Bazley's bounds for two electrons on a 3-sphere

Two electrons on the surface of a 3-sphere in ℝ⁴ have H = −½(∇₁² + ∇₂²) + V, with V = 20/r along the chord r, for unit radius. For a radius of 20 bohr the energy is E/400 hartree. E is the lowest level of symmetry ³D°, whose states are functions of r times (x₁y₂ − x₂y₁)(z₁ + z₂) + (x₁z₂ − x₂z₁)(y₁ + y₂).

Bounds are rounded outwards (lower ones down, upper ones up). Gaps and other percentages come from the printed numbers.

Write the state as f(r) times the free state with orbital momenta 1 and 2. On f, H = 11/2 + K + V, and means ⟨…⟩ have the weight r⁴(4 − r²)^(5/2) on [0, 2]. Here Krᵏ = ¼k(k + 10) rᵏ − k(k + 3) rᵏ⁻², so Kr² = −10 + 6r² and Kr⁴ = −28r² + 14r⁴. ⟨Krᵏ⟩ = 0 and ⟨r⟩ = μ = (8192/2079)/π ≈ 1.254254 give ⟨r⁻¹⟩ = (11/16)μ, ⟨r²⟩ = 5/3, ⟨r³⟩ = (24/13)μ, ⟨r⁴⟩ = 10/3, ⟨r⁵⟩ = (256/65)μ, ⟨r⁶⟩ = 15/2, ⟨r⁷⟩ = (2048/221)μ, ⟨r⁸⟩ = 55/3 and ⟨r⁹⟩ = (98304/4199)μ.

K has eigenfunctions f₀ = 1, f₁ = 1 − (3/5)r² and f₂ = 1 − (7/5)r² + (2/5)r⁴, at 0, 6 and 14, and ⟨f₁²⟩ = ⟨1 − (6/5)r² + (9/25)r⁴⟩ = 1 − 2 + 6/5 = 1/5 and ⟨f₂²⟩ = ⟨1 − (14/5)r² + (69/25)r⁴ − (28/25)r⁶ + (4/25)r⁸⟩ = 1 − 14/3 + 46/5 − 42/5 + 44/15 = 1/15. If P projects on the first n, Schwarz's inequality gives Bazley's V ≥ P(PV⁻¹P)⁻¹P. K plus this smaller operator is an n × n matrix with all other levels untouched, so its levels are lower bounds. V⁻¹ = r/20 needs
⟨f₀|r|f₀⟩ = ⟨r⟩ = μ
⟨f₀|r|f₁⟩ = ⟨r − (3/5)r³⟩ = μ − (72/65)μ = −(7/65)μ
⟨f₁|r|f₁⟩ = ⟨r − (6/5)r³ + (9/25)r⁵⟩ = μ − (144/65)μ + (2304/1625)μ = (329/1625)μ
⟨f₀|r|f₂⟩ = ⟨r − (7/5)r³ + (2/5)r⁵⟩ = μ − (168/65)μ + (512/325)μ = −(3/325)μ
⟨f₁|r|f₂⟩ = ⟨r − 2r³ + (31/25)r⁵ − (6/25)r⁷⟩ = μ − (48/13)μ + (7936/1625)μ − (12288/5525)μ = −(903/27625)μ
⟨f₂|r|f₂⟩ = ⟨r − (14/5)r³ + (69/25)r⁵ − (28/25)r⁷ + (4/25)r⁹⟩ = μ − (336/65)μ + (17664/1625)μ − (57344/5525)μ + (393216/104975)μ = (2091/30875)μ.
Normalized, V⁻¹ ≈ [[0.06271, −0.01510, −0.002242], [−0.01510, 0.06348, −0.01775], [−0.002242, −0.01775, 0.06371]], which is inverted before rounding.
n = 1 gives the level 20/(μ) ≈ 15.946, but f₁ stays at 6, so only E − 11/2 ≥ 6.
For n = 2, inverting and adding K gives [[16.915, 4.024], [4.024, 22.709]], with lowest eigenvalue 19.812 − √(2.897² + 4.024²) ≈ 14.854, but f₂ stays at 14, so only E − 11/2 ≥ 14.
For n = 3, inverting and adding K gives [[17.1207, 4.5996, 1.8842], [4.5996, 24.3188, 5.2666], [1.8842, 5.2666, 31.2305]], with lowest eigenvalue 14.852 < 24, so E − 11/2 ≥ 14.852.

From above, ⟨1/r − (3/5)r⟩ = (11/16)μ − (3/5)μ = (7/80)μ and ⟨1/r − (6/5)r + (9/25)r³⟩ = (11/16)μ − (6/5)μ + (216/325)μ = (791/5200)μ give the Ritz matrix [[17.246, 4.908], [4.908, 25.079]], with lowest eigenvalue 21.1625 − √(3.9165² + 4.908²) ≈ 14.883. Here are the bounds on E − 11/2, with gaps relative to V's shift of this level, about 14.9.
n | lower | upper | gap
1 | 6.000 | 17.246 | 75%
2 | 14.000 | 14.884 | 5.9%
4 | 14.852077 | 14.852094 | 0.00011%
8 | 14.8520818 | 14.8520867 | 3.3×10⁻⁵%
16 | 14.85208452 | 14.85208500 | 3.2×10⁻⁶%
32 | 14.852084867 | 14.852084901 | 2.3×10⁻⁷%
The last step divides the gap by (3.2×10⁻⁶)/(2.3×10⁻⁷) ≈ 14 ≈ 2^3.8, and 86% of the rest is the lower bound's, measured from the middle of the final enclosure. Even functions miss the cusp f′(0)/f(0) = 5. Inner projections and Rayleigh–Ritz on 6 powers of r, odd ones included (20 ms), give 14.85208489630 ≤ E − 11/2 ≤ 14.85208489632. Altogether 20.35208489630 ≤ E ≤ 20.35208489632.